Casimir inequalities for a spin-(5/2, ½) Heisenberg strip with two sites, two triangles and one square per cell

Each cell n ∈ ℤ has spins aₙ and bₙ of lengths 5/2 and ½ (ħ = 1), and

H = Σₙ [aₙ·bₙ + aₙ·bₙ₊₁ + aₙ·aₙ₊₂ + bₙ·bₙ₊₂ + bₙ·aₙ₊₂].

Bound the ground-state energy per cell, e, in exact rationals by adding angular momenta.

Bounds are rounded outwards (lower ones down, upper ones up), but a fraction's decimal after ≈ is rounded to the nearest. The gap and percentages come from the printed bounds, and the one after “at most” is rounded up.

Averaged over n, let x = ⟨aₙ·bₙ⟩, y = ⟨aₙ·bₙ₊₁⟩, z = ⟨aₙ·aₙ₊₂⟩, u = ⟨bₙ·bₙ₊₂⟩ and v = ⟨bₙ·aₙ₊₂⟩, so that e = x + y + z + u + v. A block here is two groups of spins, with one coupling inside each and one between them. The pairs in a group of total length A add up to [A(A + 1) − Σs(s + 1)]/2, and groups of lengths A ≥ B have a scalar product in [−B(A + 1), AB]. A block's lowest level is a linear inequality on the means, and a linear program combines these.

Single bonds give x ≥ −7/4, y ≥ −7/4, z ≥ −35/4, u ≥ −3/4 and v ≥ −7/4, so e ≥ −7/4 − 7/4 − 35/4 − 3/4 − 7/4 = −59/4 = −14.75.

Blocks of three spins:
- With a₁ + a₃ of length 0, 1, 2, 3, 4 or 5, 4 b₁·(a₁ + a₃) + a₁·a₃ is at least −35/4, −47/4, −47/4, −43/4, −35/4 or −23/4, so 4x + z + 4v ≥ −47/4 (the last optimum had −91/4).
- b₃·(b₁ + a₂) ≥ −½×(3 + 1), so y + u ≥ −2 (was −5/2).
- a₃·(a₁ + a₅) ≥ −5/2×(5 + 1), so z ≥ −15/2 (was −35/4).
Then e = (1/4)(4x + z + 4v) + (y + u) + (3/4)z ≥ −47/16 − 2 − 45/8 = −169/16 = −10.5625. An optimal point is x = −157/112, y = −87/56, z = −15/2, u = −25/56, v = 19/56.

Blocks of four spins:
- a₃·(a₁ + b₄ + a₅) ≥ −5/2×(11/2 + 1), so y + 2z ≥ −65/4 (was −927/56).
- b₃·(b₁ + a₂ + b₅) ≥ −½×(7/2 + 1), so y + 2u ≥ −9/4 (was −137/56).
Then e = (1/4)(4x + z + 4v) + (3/8)(y + 2z) + (1/4)(y + u) + (3/8)(y + 2u) ≥ −47/16 − 195/32 − 1/2 − 27/32 = −83/8 = −10.375. An optimal point is x = 1/8, y = −7/4, z = −29/4, u = −1/4, v = −5/4. Such blocks of five or six gain nothing in x, y, z, u and v alone.

Bring in the uncoupled p = ⟨aₙ·bₙ₊₂⟩, q = ⟨bₙ·aₙ₊₄⟩ and r = ⟨aₙ·aₙ₊₄⟩, which must cancel in the end:
- With a₁ + a₃ + b₃ of length ½, 3/2, 5/2, 7/2, 9/2 or 11/2, 5 b₁·(a₁ + a₃ + b₃) + a₁·a₃ + a₁·b₃ + a₃·b₃ is at least −25/2, −27/2, −27/2, −25/2, −21/2 or −15/2, so 6x + z + 5u + 5v + p ≥ −27/2.
- With a₁ + b₁ + b₃ + a₅ of length 0, 1, 2, 3, 4, 5 or 6, 2 a₃·(a₁ + b₁ + b₃ + a₅) + a₁·b₁ + a₁·b₃ + a₁·a₅ + b₁·b₃ + b₁·a₅ + b₃·a₅ is at least −19/2, −31/2, −41/2, −47/2, −49/2, −49/2 or −47/2, so 3x + 4z + u + 3v + p + q + r ≥ −49/2.
- With a₁ + b₁ and b₃ + a₅ of lengths (2, 2), (2, 3), (3, 2) or (3, 3), −3 (a₁ + b₁)·(b₃ + a₅) + 2 a₁·b₁ + 3 b₃·a₅ is at least −12 − 7/2 − 21/4 = −83/4, −18 − 7/2 + 15/4 = −71/4, −18 + 5/2 − 21/4 = −83/4 or −27 + 5/2 + 15/4 = −83/4, so 2x − 3u + 3v − 3p − 3q − 3r ≥ −83/4.
- With a₁ + b₁ and b₃ + a₅ of lengths (2, 2), (2, 3), (3, 2) or (3, 3), −3 (a₁ + b₁)·(b₃ + a₅) + 3 a₁·b₁ + 2 b₃·a₅ is at least −12 − 21/4 − 7/2 = −83/4, −18 − 21/4 + 5/2 = −83/4, −18 + 15/4 − 7/2 = −71/4 or −27 + 15/4 + 5/2 = −83/4, so 3x − 3u + 2v − 3p − 3q − 3r ≥ −83/4.
- a₁·b₃ ≤ ½×5/2, so p ≤ 5/4.
Then e = (1/109)(6x + z + 5u + 5v + p) + (27/109)(3x + 4z + u + 3v + p + q + r) + (5/109)(2x − 3u + 3v − 3p − 3q − 3r) + (4/109)(3x − 3u + 2v − 3p − 3q − 3r) + (5/109)y + (104/109)(y + u) − (1/109)p ≥ −27/218 − 1323/218 − 415/436 − 83/109 − 35/436 − 208/109 − 5/436 = −4319/436 ≈ −9.9060. An optimal point is x = −271/436, y = −7/4, z = −2905/436, u = −1/4, v = −271/436, p = 5/4, q = 5/4, r = 1583/436.

All two-group blocks of up to six among nine consecutive spins (ordered a₁, b₁, a₂, …), with 16 unknowns, give e ≥ −9.5876 from 16 inequalities, a separate certificate that is not printed. The uncoupled p, q and r were picked with hindsight, by trying subsets of the means in this program's certificate.

From above, take products of blocks in which two groups at full length are coupled to their least total spin. The projection theorem gives the moments, and a bond between blocks has their product. Periods of 1, 2, 3 and 4 cells were searched.
- Single spins, repeated every four cells: point a₁, b₁, a₂, b₄ up and b₂, a₃, b₃, a₄ down. Then x = (2×5/4 − 2×5/4)/4 = 0, y = −5/4, z = −25/4, u = −1/4 and v = (−2×5/4 + 2×5/4)/4 = 0, so e ≤ −31/4 = −7.75.
- Pairs: nothing lower was found.
- Up to four spins, repeated every four cells: couple a₁ + a₂ + b₄ (spin 11/2) with b₂ to total spin 5, pointing up, so that, for example, ⟨a₁·b₂⟩ = −65/44, ⟨b₂·b₄⟩ = −13/44, ⟨aᶻ₁⟩ = 325/132, ⟨bᶻ₄⟩ = 65/132 and ⟨bᶻ₂⟩ = −5/12; couple b₃ + a₄ + a₇ (spin 11/2) with b₅ to total spin 5, pointing down, so that, for example, ⟨b₃·b₅⟩ = −13/44, ⟨a₄·b₅⟩ = −65/44, ⟨bᶻ₃⟩ = −65/132, ⟨aᶻ₄⟩ = −325/132 and ⟨bᶻ₅⟩ = 5/12. Then x = (1625/1584 − 65/44 + 21125/17424 − 21125/17424)/4 = −65/576, y = (−2×65/44 − 2×21125/17424)/4 = −46865/34848, z = −105625/17424, u = (−2×325/1584 − 2×13/44)/4 = −793/3168 and v = (−65/44 + 1625/1584 − 21125/17424 + 21125/17424)/4 = −65/576, so e ≤ −24973/3168 ≈ −7.8829.

Numerically, locally translation-invariant density matrices on 7 spins certify e ≥ −10.420 (5 s for the best cluster tried), and a matrix-product state of bond dimension 32 certifies e ≤ −8.909 (3 s). The gap between the rational bounds −9.5876 (from all two-group blocks) and −24973/3168 is 1.70, about 19% of |e| ≈ 8.909. By the numerical bounds, the rational lower bound's own error is at most 40% of that gap.

The matrix-product state has x = −0.084, y = −1.469, z = −6.943, u = −0.281, v = −0.133, p = 0.094, q = 0.123 and r = 5.456 (uncertified). Its excess over −4319/436, which includes its own error, is the sum of each inequality's slack times its multiplier:

inequality | slack | multiplier | product
6x + z + 5u + 5v + p ≥ −27/2 | 4.077 | 1/109 | 0.037
3x + 4z + u + 3v + p + q + r ≥ −49/2 | 1.469 | 27/109 | 0.364
2x − 3u + 3v − 3p − 3q − 3r ≥ −83/4 | 4.007 | 5/109 | 0.184
3x − 3u + 2v − 3p − 3q − 3r ≥ −83/4 | 4.056 | 4/109 | 0.149
y ≥ −7/4 | 0.281 | 5/109 | 0.013
y + u ≥ −2 | 0.250 | 104/109 | 0.239
p ≤ 5/4 | 1.156 | 1/109 | 0.011

These products, from the rounded means, add up to 0.997.

With coupling J on the v bonds, e = x + y + z + u + Jv. Keep to coupled pairs. Other blocks then matter too, and give x + y + u ≥ −13/4, x + y + 2z ≥ −35/2, x + y + 2u ≥ −7/2, y + v ≥ −3, y + u + v ≥ −13/4, y + 2z + v ≥ −35/2, y + 2u + v ≥ −7/2 and x + 6u + 6v ≥ −43/4.

J | optimal x, y, z, u, v | e ≥
0 to 1 | −5/4, −7/4, −29/4, −1/4, 1/8 | −21/2 + (1/8)J
1 to 2 | 1/8, −7/4, −29/4, −1/4, −5/4 | −73/8 − (5/4)J
2 to 17/6 | 1/2, −11/8, −29/4, −1/4, −13/8 | −67/8 − (13/8)J
17/6 to 4 | 5/8, −5/4, −29/4, −7/48, −7/4 | −385/48 − (7/4)J